Two electrons in a quartic double well, in one dimension

Two electrons (ħ = m = 1) move in the continuum on the whole line, in the potential v(x) = 0.1x⁴ − 0.2x² + 0.1x. They have the softened Coulomb repulsion w(r) = 1/√(r² + 1). E is the lowest singlet, and E′ the lowest triplet.

Bounds, including those on orbital energies and Onsager's cost, are rounded outwards (lower ones down, upper ones up). Tabulated gaps and the percentage recovered come from the printed numbers.

Cutting the line at ±4 with Neumann conditions can only lower E, and v ≥ 22.000 outside. With one or two electrons out there, their repulsion dropped and the rest bounded as below, the energy is at least 0.156 + 22.000 = 22.156 or 2 × 22.000 = 44.000. So a lower bound for |x| < 4 holds on the whole line, up to 22.156.

Inside the cuts, orbitals 1 to 3 have energies of at least 0.156, 0.779, 1.734. Dropping w gives E ≥ 2 × 0.156 = 0.312.

Onsager: w is positive definite, so the two electrons with countercharges 0.9 and 1 at −1 and 0.5 have energy ≥ 0, self-terms included. In place of their repulsion, v gains 0.9w(|x + 1|) + w(|x − 0.5|), at a cost of ½(2 + 0.9² + 1²)w(0) + 0.9w(1.5) ≤ 2.405. The new levels inside the cuts give E ≥ 2 × 1.554 − 2.405 = 0.703, recovering 56% of w's effect (about 0.704).

A preliminary trial state gives E ≤ 1.02. Bazley's inequality w ≥ P[P(w + c)⁻¹P]⁻¹P − c holds for any projection P and shift c > 0. If P keeps the orbital products with energy under the cutoff 1.02 + c, all others stay at or above 1.02, and a finite matrix gives the bound. For the orbitals (1,1) alone, ⟨w⟩ ≈ 0.734 would become 1/0.8357 − 0.5 ≈ 0.697 at c = 0.5. The cutoff 1.52 keeps (1,1) and (1,2), where 1/(w + 0.5) ≈ [[0.836, −0.022], [−0.022, 0.801]]. From unrounded entries and orbital energies, H becomes [[1.010, 0.032], [0.032, 1.686]], which gives 1.008. The final trial state's main configurations in the first eight orbitals have these uncertified weights.
orbitals | energy | in that matrix's lowest state | in the final trial state
(1,1) | 2 × 0.156 = 0.312 | 0.9977 | 0.9740
(2,2) | 2 × 0.779 = 1.558 | left out | 0.0162
(1,3) | 0.156 + 1.734 = 1.890 | left out | 0.0071
(1,2) | 0.156 + 0.779 = 0.935 | 0.0023 | 0.0023
(3,3) | 2 × 1.734 = 3.468 | left out | 0.0002
all others | – | under 0.0005 | 0.0002

Rayleigh–Ritz with walls at ±4 gives upper bounds, and gaps are relative to w's effect, 0.704.
c | cutoff | Neumann states | lower | upper | gap | time
0.5 | 1.52 | 2 | 1.008 | 1.046 | 5.4% | 60 ms
2 | 3.02 | 6 | 1.0152 | 1.0168 | 0.23% | 60 ms
7 | 8.02 | 19 | 1.015618 | 1.015656 | 0.0054% | 50 ms
15 | 16.02 | 50 | 1.0156233 | 1.0156259 | 0.00037% | 50 ms
At the fixed cutoff 8.02, c = 0.35 gives 1.0153631, c = 3.5 gives 1.0155872, c = 7 gives 1.0156180 and c = 7.7 gives only the omitted states' 8.02 − 7.7 = 0.32. Altogether 1.0156233 ≤ E ≤ 1.0156259. Even without w, the enclosures of the orbital energies would leave a gap of 1.4×10⁻⁶.

The same method encloses the other state.
state | bound without w (inside the cuts) | main orbitals and weight | lower | upper | minus E
lowest triplet | 0.935 | (1,2), 99% | 1.4242455 | 1.4242487 | [0.4086196, 0.4086254]

Other repulsions give:
w | E | E′ − E
0.1/√(r² + 1) | [0.38588, 0.38589] | [0.59979, 0.59981]
0.25/√(r² + 1) | [0.49444, 0.49445] | [0.56576, 0.56578]
0.5/√(r² + 1) | [0.67234, 0.67235] | [0.51079, 0.51081]
1.5/√(r² + 1) | [1.34028, 1.34030] | [0.31887, 0.31891]